Cutting an 11-site piece of the triangular lattice into fragments: lower bounds in the attractive Hubbard model

The sites, with one orbital each, lie on a triangular grid:

   1   2   3
 4   5   6   7
       8   9  10
            11

The 20 nearest-neighbour bonds are 1–2–3, 4–5–6–7, 8–9–10–11, 1–4, 1–5, 2–5, 2–6, 3–6, 3–7, 5–8, 6–8, 6–9, 7–9, 7–10 and 9–11. The Hamiltonian is H = −t Σ hᵢⱼ + U Σ nᵢ↑nᵢ↓, where hᵢⱼ = Σσ (c†ᵢσ cⱼσ + h.c.) hops along a bond. Here t = 1 and U = −2, so energies are in units of t.

We bound E₀, the lowest energy of this finite lattice model with six electrons, using interacting pieces of at most four sites.

Bounds are rounded outwards (lower ones down, upper ones up). Gaps and percentages come from the printed numbers.

From above, the best determinant found gives −17.662 and a Lanczos vector of spin 0 over 27,225 determinants gives E₀ ≤ −18.026, with a hopping energy of −15.5. For a lower bound, put xᵢ = nᵢ − 1 and qᵢ = xᵢ²/2. Since Σxᵢ = −5, the on-site terms equal −2Σqᵢ + 5, and any multiple μ(Σxᵢ + 5) can be subtracted. If H is cut into pieces, E₀ is at least the sum of their lowest eigenvalues, each taken over all electron numbers N and spins S (Anderson's bound).

Start with the triangles. Each term is shared equally among those of the 10 pieces that contain it. Here μ = −2.4, which leaves a constant of 17. Like pieces share a row.

piece | how many | N, S | energy ≥
−h₁₂ − 0.5(h₁₅ + h₂₅) − q₁ − (2/3)q₂ − 0.5q₅ + 1.2x₁ + 0.8x₂ + 0.6x₅ | 2 | 2, 0 | −4.201
−(h₁₄ + h₄₅) − 0.5h₁₅ − q₁ − 2q₄ − 0.5q₅ + 1.2x₁ + 2.4x₄ + 0.6x₅ | 2 | 2, 0 | −6.136
−h₂₃ − 0.5(h₂₆ + h₃₆) − (2/3)q₂ − q₃ − (1/3)q₆ + 0.8x₂ + 1.2x₃ + 0.4x₆ | 2 | 2, 0 | −4.090
−0.5(h₂₅ + h₂₆ + h₅₆) − (2/3)q₂ − 0.5q₅ − (1/3)q₆ + 0.8x₂ + 0.6x₅ + 0.4x₆ | 2 | 2, 0 | −3.091
−0.5(h₅₆ + h₆₈) − h₅₈ − 0.5q₅ − (1/3)q₆ − q₈ + 0.6x₅ + 0.4x₆ + 1.2x₈ | 2 | 2, 0 | −4.003

So E₀ ≥ 17 − 2×4.201 − 2×6.136 − 2×4.090 − 2×3.091 − 2×4.003 = −26.042. The pieces' ground states disagree: ⟨h₂₅⟩ is 1.05 in {2, 5, 6} but 1.42 in {1, 2, 5} (the symmetry-averaged trial state has 0.77), and ⟨q₂⟩ is 0.287 in {1, 2, 5} but 0.344 in {2, 5, 6} (the trial state has 0.346). Moving a little of a term to the piece where it contributes the higher energy raises the sum.

The next table tunes the shares, then adds a free-electron piece that spans the whole graph (its minimum is −Σ|one-electron levels|), and then lets overlapping pieces trade terms Sᵢ·Sⱼ, xᵢxⱼ and longer hops that cancel in the sum. Each entry has its own tuned μ.

pieces | how many | sites in each | equal | tuned | free piece | trades | gap/hopping energy | seconds
bonds | 20 | 2 | −28.99 | −26.95 | −20.49 | −20.49 | 16% | 1.5
connected triples | 41 | 3 | −27.69 | −25.27 | −19.98 | −19.29 | 8.2% | 9.5
triangles | 10 | 3 | −25.98 | −25.31 | −20.00 | −20.00 | 13% | 0.8
connected sets of four | 78 | 4 | −25.39 | −22.28 | −19.58 | −18.81 | 5.1% | 82
fused triangles (joined in pairs where they share a bond) | 10 | 4 | −23.29 | −22.36 | −19.58 | −19.02 | 6.4% | 2.3

For the connected sets of four, the three steps remove 42%, 37% and 10% of the equal shares' gap.

Here is a whole certificate on the fused triangles, with the shares from the column “free piece” rounded. Here μ = −0.89, which leaves a constant of 9.45. Four pieces are left with no terms. Copies are images under the symmetry (1↔10, 2↔7, 4↔11, 5↔9). A piece's slack is its mean in the symmetry-averaged trial state less its bound.

piece | copies | N, S | energy ≥ | slack
−0.17h₁₂ − 0.54h₁₄ − 0.42h₁₅ − 0.11h₂₅ − 0.35h₄₅ − 2(q₁ + q₄) + 0.03q₂ − 1.91q₅ + 0.38x₁ − 0.04x₂ + 0.31x₄ + 0.18x₅ | 2 | 4, 0 | −4.108 | 0.246
−0.19h₂₃ − 0.15h₂₅ − 0.13h₂₆ − 0.06h₃₆ − 0.03h₅₆ − 1.62q₂ − 0.38q₃ + 0.03q₅ − 0.49q₆ + 0.07x₂ + 0.01x₃ − 0.01x₆ | 2 | 4, 0 | −1.499 | 0.184
−0.17(h₂₃ + h₃₇) − 0.11(h₂₆ + h₆₇) − 0.13h₃₆ − 0.41(q₂ + q₇) − 1.24q₃ − 0.9q₆ + 0.02x₃ − 0.02x₆ | 1 | 4, 0 | −1.778 | 0.222
−0.17(h₅₈ + h₈₉) − 0.15h₆₈ − 0.12(q₅ + q₆ + q₉) − 2q₈ + 0.01(x₅ + x₆ + x₉) + 0.13x₈ | 1 | 2, 0 | −1.446 | 0.133
−0.83(h₁₂ + h₅₈ + h₇,₁₀ + h₈₉) − 0.46(h₁₄ + h₁₀,₁₁) − 0.58(h₁₅ + h₉,₁₀) − 0.64(h₂₃ + h₃₇) − 0.74(h₂₅ + h₇₉) − 0.76(h₂₆ + h₆₇) − 0.75h₃₆ − 0.65(h₄₅ + h₉,₁₁) − 0.97(h₅₆ + h₆₉) − 0.85h₆₈ + 0.51(x₁ + x₁₀) + 0.86(x₂ + x₇) + 0.85x₃ + 0.58(x₄ + x₁₁) + 0.7(x₅ + x₉) + 0.92x₆ + 0.76x₈ | 1 | free | −14.610 | 0.355

So E₀ ≥ 9.45 − 2×4.108 − 2×1.499 − 1.778 − 1.446 − 14.610 = −19.598. The slacks of all copies add up to 1.570, which is this certificate's gap up to rounding, and 31% of that lies in the piece on {1, 2, 4, 5} and its image. The best entry in the table of all the cuts gives −18.81 ≤ E₀ ≤ −18.026.